Bounds on the charge dispersion of a superconducting island with Josephson energy −15 cos φ − 2 cos 3φ

A superconducting island has H = 4(n − g)² + V in units of its charging energy e²/2C, with V = −15 cos φ − 2 cos 3φ. The phase φ has period 2π, and n = −i d/dφ counts Cooper pairs, with no cut-off. The offset charge is g. V has a local minimum of −17.0 at φ = 0; a local maximum of 17.0 at φ = π. Bound the charge dispersion, Δ, which is the ground energy at g = ½ minus that at g = 0.

Bounds, including derived ones, are rounded outwards (lower ones down, upper ones up). Percentages and the relative width of Δ's interval come from the printed numbers, and keep two significant digits.

Gauging g away makes ψ periodic at g = 0 and antiperiodic at g = ½. Let E₀ be the lowest periodic level, and E₊ and E₋ the lowest even and odd antiperiodic ones, so that Δ = min(E₊, E₋) − E₀. In z = cos φ, V = −8z³ − 9z. Each of these states has the sign of a known function G, so μₜ = ∫zᵗ Gψ dφ are moments of a positive measure (Handy and Bessis). Write (H − E)Gh = GR, with primes for d/dz. Then ∫GRψ = 0 for h = zᵗ is their recursion, and their Hankel minors are nonnegative.
For E₀, with G = 1 and μ₀ = 1:
  R = (4z² − 4)h″ + 4zh′ + (−8z³ − 9z − E)h
  −8μₜ₊₃ − 9μₜ₊₁ + [4t² − E]μₜ − 4t(t − 1)μₜ₋₂ = 0
  μ₃ = −0.125E − 1.125μ₁
  μ₄ = 0.5μ₁ − 0.125Eμ₁ − 1.125μ₂
  μ₅ = (−64 + 9E + 81μ₁ + 128μ₂ − 8Eμ₂)/64
  μ₂μ₄ − μ₃² = (−E² − 18Eμ₁ − 81μ₁² + 32μ₁μ₂ − 8Eμ₁μ₂ − 72μ₂²)/64 ≥ 0
For E₊, with G = cos(φ/2) and μ₀ = 1:
  R = (4z² − 4)h″ + (8z − 4)h′ + (−8z³ − 9z + 1 − E)h
  −8μₜ₊₃ − 9μₜ₊₁ + [(2t + 1)² − E]μₜ − 4tμₜ₋₁ − 4t(t − 1)μₜ₋₂ = 0
  μ₃ = 0.125 − 0.125E − 1.125μ₁
  μ₄ = −0.5 + 1.125μ₁ − 0.125Eμ₁ − 1.125μ₂
  μ₅ = (−73 + 9E + 17μ₁ + 200μ₂ − 8Eμ₂)/64
  μ₂μ₄ − μ₃² = (−1 + 2E − E² + 18μ₁ − 18Eμ₁ − 32μ₂ − 81μ₁² + 72μ₁μ₂ − 8Eμ₁μ₂ − 72μ₂²)/64 ≥ 0
For E₋, with G = sin(φ/2) and μ₀ = 1:
  R = (4z² − 4)h″ + (8z + 4)h′ + (−8z³ − 9z + 1 − E)h
  −8μₜ₊₃ − 9μₜ₊₁ + [(2t + 1)² − E]μₜ + 4tμₜ₋₁ − 4t(t − 1)μₜ₋₂ = 0
  μ₃ = 0.125 − 0.125E − 1.125μ₁
  μ₄ = 0.5 + 1.125μ₁ − 0.125Eμ₁ − 1.125μ₂
  μ₅ = (−73 + 9E + 145μ₁ + 200μ₂ − 8Eμ₂)/64
  μ₂μ₄ − μ₃² = (−1 + 2E − E² + 18μ₁ − 18Eμ₁ + 32μ₂ − 81μ₁² + 72μ₁μ₂ − 8Eμ₁μ₂ − 72μ₂²)/64 ≥ 0

An h with R > 0 contradicts this, and so excludes E. For G = 1 and E = −9,
  h = −z³ − z² − 1.3z − 0.4
  h′ = −3z² − 2z − 1.3
  h″ = −6z − 2
  R = 8z⁶ + 8z⁵ + 19.4z⁴ − 32.8z³ − 13.3z² + 10.7z + 4.4
R is positive for −1 < z < 1, with minimum 0.31 at z ≈ 0.811. Here h changes sign at z ≈ −0.375. Kept only where h < 0, so that hR < 0, the test function is a trial state of energy below E, so E₀ < −9.
For G = cos(φ/2) and E = −11,
  h = z³ + 2z² + z + 2.3
  h′ = 3z² + 4z + 1
  h″ = 6z + 4
  R = −8z⁶ − 16z⁵ − 17z⁴ + 23.6z³ + 51z² − 40.7z + 7.6
R is positive for −1 < z < 1, with minimum 0.26 at z ≈ 0.356. As h > 0 too, the local energy E + R/h exceeds E, and E₊ > −11 (Barta).
The table has the best bounds found as more moments are used, each with an exactly checked h. Diagonalization guides the search for E.

moments up to | E₀ | E₊ | E₋ | Δ | seconds
z⁴ | [−15.2, 0.1] | [−14.4, −4.4] | [−10.5, 6.6] | ≤ 10.8 | 0.1
z⁶ | [−11.1, −9.1] | [−10.8, −9.69] | [−1.2, 1.9] | ≤ 1.41 | 0.07
z⁸ | [−10.26, −10.12] | [−10.220, −10.161] | [0.64, 0.83] | ≤ 0.099 | 0.1
z¹⁰ | [−10.1915, −10.1865] | [−10.1886, −10.1865] | [0.7466, 0.7542] | ≤ 0.005 | 0.1
z¹² | [−10.18904, −10.18890] | [−10.187498, −10.187447] | [0.75084, 0.75105] | [0.001402, 0.001593] | 0.1
z¹⁶ | [−10.18897322, −10.18897317] | [−10.18747097, −10.18747095] | [0.75095741, 0.75095747] | [0.00150220, 0.00150227] | 0.3

The last interval for Δ has a width of 4.7×10⁻⁵ times its midpoint. At g = ½ the ground state is even about φ = 0 in this gauge, and the first excitation energy lies in [10.93842836, 10.93842844].

The same method gives Δ as the capacitance is scaled, with V and the unit of energy kept. The factor 3 was not tried, as diagonalization gives too small a Δ there. The semiclassical estimate is 2ω exp(−S)/√(eπ), where ω is a well's harmonic quantum and S the action under the barrier at ω/2 above the minimum.

factor | Δ | ω | S | estimate | against the nearer bound
0.5 | [0.048674, 0.048717] | 22.98 | 4.768 | 0.134 | 180% above
1 | [0.00150220, 0.00150227] | 16.25 | 8.182 | 0.00311 | 110% above
2 | [0.00001042008, 0.00001042046] | 11.49 | 13.020 | 1.74×10⁻⁵ | 67% above